The saturation field of the Kondo–Heisenberg model on the honeycomb lattice

Spin-½ electrons move on an infinite two-dimensional lattice with sites A and B in each cell. Each site i also has a localized spin ½, labelled i′. Each cell's bonds, with the far end's cell offset in brackets, are A–B, B–A(1,0), B–A(0,1). Each site has three bonds.

  H = Σ_bonds [−t T_ij + J′ S_i′·S_j′] + Σ_sites J_K S_i·S_i′,

with T_ij = Σ_σ (c†_iσ c_jσ + h.c.) and S_i the spin at i. Here t = 1, J′ = 1 and J_K = −2. There is n = 1 electron per site. A field adds −ω times the total Sᶻ. What is the least ω = ω_c at which the state with all spins up is a ground state?

Bounds are rounded outwards (lower ones down, upper ones up), and Lanczos's values of Δ up. Percentages come from the printed bounds.

A lower bound on ω_c. The polarized state cannot hop, and is an eigenstate of H with energy −0.125 per site. If one flipped spin changes H by Δ, a dilute gas of them wins for ω < −Δ. Apply 3 S⁻_A + S⁻_A′ − 3 S⁻_B − S⁻_B′, summed over the cells R with phase exp(ik·R) at k = (0, 0). Lanczos's recursion from this state has the diagonal elements 0.1, 19861/13690, ≈1.2098, ≈0.59279, ≈1.1877 and squared couplings 13.69, ≈6.3614, ≈13.015, ≈7.1514. Numbers marked ≈ are rounded from exact fractions, which the later steps use. Two vectors give Δ ≤ −2.9857, and further ones −3.5876, −4.1663 and −4.4464.
A larger basis has every configuration, up to translation, that H reaches in a few steps from a flip within one site. With 130 of them, the lowest Δ is about −4.725 at k = (0, 0), −4.343 at (0, π/2), −3.321 at (0, π), −4.218 at (π/3, −π/3), −2.869 at (2π/3, −2π/3), −4.056 at (2π/3, 2π/3) and −3.621 at (π, π/2). At k = (0, 0) the proved bounds are:
steps | configurations | ω_c is at least
1 | 10 | 3.0000
2 | 22 | 3.6660
3 | 40 | 4.2316
4 | 64 | 4.4697
6 | 130 | 4.7253
9 | 274 | 4.8677
12 | 472 | 4.9201
The flip can also fall apart. A hole at k = (0, 0) changes H by at most −2.5000, and a distant down electron at k = (0, 0) by at most −2.5000, so ω_c ≥ 5, which is better.

An upper bound. Spread the terms of one cell of H − ωSᶻ over equivalent places in a cluster operator h. The whole is then a positive sum of symmetric copies of h, so if all spins up is lowest in each, it is an exact ground state. The table has the least ω for which this was proved, with each type of term's total shared equally and with the shares optimized. All sites are equivalent. Sites are named by position, so B10 is site B of cell (1,0).
row | sites | bonds | equal weights | optimized | excess over 5 | seconds
(a) | A00 B00 | 1 | 5.161 | 5.161 | 3.2% | <0.1
(b) | A00 B00 A01 | 2 | 5.488 | 5.110 | 2.2% | 0.1
(c) | A00 B00 A01 A10 | 3 | 6.041 | 5.084 | 1.7% | 0.5

Row (a), with sites numbered from 1 as listed, has bonds 12. At ω = 5.17, take
  h = −3 T_12 − 4(S_1·S_1′ + S_2·S_2′)/2 + 3 S_1′·S_2′ − 10.34(Sᶻ_1 + Sᶻ_2)/2 − 10.34(Sᶻ_1′ + Sᶻ_2′)/2.
All spins up has −10.59. With Sᶻ lower by ½, 1, 3/2, … the lowest levels exceed that by about 0.09, 0.01, 2.68, 2.20, 7.85, 10.35, 15.60, 20.68. So ω_c ≤ 5.17. The table's 5.161 has a separate certificate, not shown, with less rounded coefficients.

Row (b) has bonds 12 23. At ω = 5.11, take
  h = −3(T_12 + T_23)/2 − 1.412(S_1·S_1′ + S_3·S_3′)/2 − 2.588 S_2·S_2′ + 3(S_1′·S_2′ + S_2′·S_3′)/2 − 5.305(Sᶻ_1 + Sᶻ_3)/2 − 4.915 Sᶻ_2 − 4.495(Sᶻ_1′ + Sᶻ_3′)/2 − 5.725 Sᶻ_2′.
All spins up has −10.47. The levels exceed that by about 0.04, 0.0002, 1.40, 1.24, 2.61, 2.96, 4.18, 5.34, 9.70, 12.74, 16.81, 20.44. So ω_c ≤ 5.11.

Row (c) is best, and equal weights reach only 5.161. Result: 5 ≤ ω_c ≤ 5.084. So no larger complex can lie more than 0.084 per flip below the best of the trial states. The upper bound comes from row (c), by a separate certificate that is not shown.